One electron on the bare nuclei of C₃H₅ClO (SMILES ClC1COC1)

The 10 nuclei of C₃H₅ClO are fixed by this idealized Z-matrix, in bohr and degrees:
Cl1
C2 Cl1 3.35
C3 C2 2.9 Cl1 119.5
O4 C3 2.75 C2 91 Cl1 136
C5 O4 2.75 C3 89.5 C2 −17
H6 C2 2.05 Cl1 108 C3 −130
H7 C3 2.05 C2 116.5 Cl1 22
H8 C3 2.05 C2 115.5 Cl1 −109
H9 C5 2.05 C2 115.5 Cl1 109
H10 C5 2.05 C2 116.5 Cl1 −22
One nonrelativistic electron in ℝ³ has H = −½Δ − Σ Zᵢ/rᵢ in atomic units. We enclose the deepest levels of this ion, C₃H₅ClO⁴⁷⁺.

Bounds are rounded outwards (lower ones down, upper ones up). Percentages come from the printed numbers.

Near a nucleus Z, the other 9 attract by Φ + U₁ + U₂ + …, where the multipole Uₗ has the angular mean square (Mₗrˡ)²/(2l+1), so M₁ is the field. Its 1s level should be near e = −Z²/2 − Φ. Distances are shown rounded, but all sums use them unrounded.
Cl1: Φ = 6/3.35 + 6/5.40 + 8/6.98 + 6/5.39 + 1/4.44 + 1/5.64 + 1/6.70 + 1/6.69 + 1/5.62 ≈ 6.040, so e ≈ −150.540. The fields, 0.53 from C2, 0.21 from C5, 0.21 from C3, 0.16 from O4 and 5 more, combine to M₁ = 1.19; M₂ = 0.249 and M₃ = 0.057.

Cutting space into disjoint balls and their exterior, with Neumann conditions, lowers every level. For a nucleus alone in a ball of radius d, the slopes of hydrogen's regular s and p solutions at Zd give floors, in units of Z²: Cl (d = 0.9) has its first two levels above −0.501×289 and −0.126×289; O (d = 0.6) has no level under −0.509×64; C (d = 0.7) has no level under −0.522×36; H (d = 0.6) has no level under −2.557. In Cl1's ball the others attract by at most Σ Z/(distance − 0.9) ≈ 6/2.45 + 6/4.50 + 8/6.08 + 6/4.49 + 1/3.54 + 1/4.74 + 1/5.80 + 1/5.79 + 1/4.72, which rounds up to 7.5. The exterior's potential is harmonic, so it is lowest on some ball's surface. For each ball, here are that attraction, the floors under its first two levels, and the floor under the potential on its surface.
ball | others | first | second | surface
Cl1 | 7.5 | −152.3 | −44.0 | −26.4
C2 | 16.2 | −35.0 | – | −24.8
C3, C5 | 14.4 | −33.2 | – | −23.0
O4 | 11.4 | −44.0 | – | −24.8
H6 (the worst H) | 14.7 | −17.3 | – | −16.4
So at most one level lies under ρ = −44, set by Cl1's second level, and the ground energy is at least −152.3, against −1152 for the united atom. The balls tried give no ρ a full hartree above the 1s levels of C and O, so those aren't enclosed.

With that count, Temple's lower bound lies about σ²/(−44 − e) under the energy of a trial function with variance σ². A plain 1s has σ² ≈ M₁²/Z² + 9M₂²/2Z⁴ + 45M₃²/Z⁶. The factor 1 + Σ Uₗ(1/(lZ²) + r/((l+1)Z)), over l ≤ L, cancels those multipoles and gains about 9M₁²/4Z⁴ + 15M₂²/2Z⁶ + 525M₃²/8Z⁸.
Cl1: σ² ≈ 1.19²/289 + 0.249²/18560 + 0.057²/536390 ≈ 0.0049, and with every remainder bounded it is at most 0.0050, costing 0.0050/107 = 4.7×10⁻⁵. Polarizing gains 3.8×10⁻⁵ + 1.9×10⁻⁸ + 3.1×10⁻¹¹, and leaves σ² ≤ 3.6×10⁻⁶, 1.8×10⁻⁸, 1.1×10⁻⁸ for L = 1, 2, 3.

Temple's and Ritz's bounds take 90 ms of interval arithmetic. The table has the level's enclosure without polarization, its widths before rounding as L grows, and the best enclosure.
level | near | L=0 | widths at L=1, 2, 3 | best | width/Φ
1 | Cl1 | [−150.539564, −150.539516] | 3×10⁻⁸, 2×10⁻¹⁰, 1×10⁻¹⁰ | [−150.539555406, −150.539555405] | 2×10⁻⁸%

To more digits Cl1's e is in [−150.5395170, −150.5395169], so level 1 lies between 3.84×10⁻⁵ and 3.86×10⁻⁵ below it. The balls' −152.3 was 1.2% too low.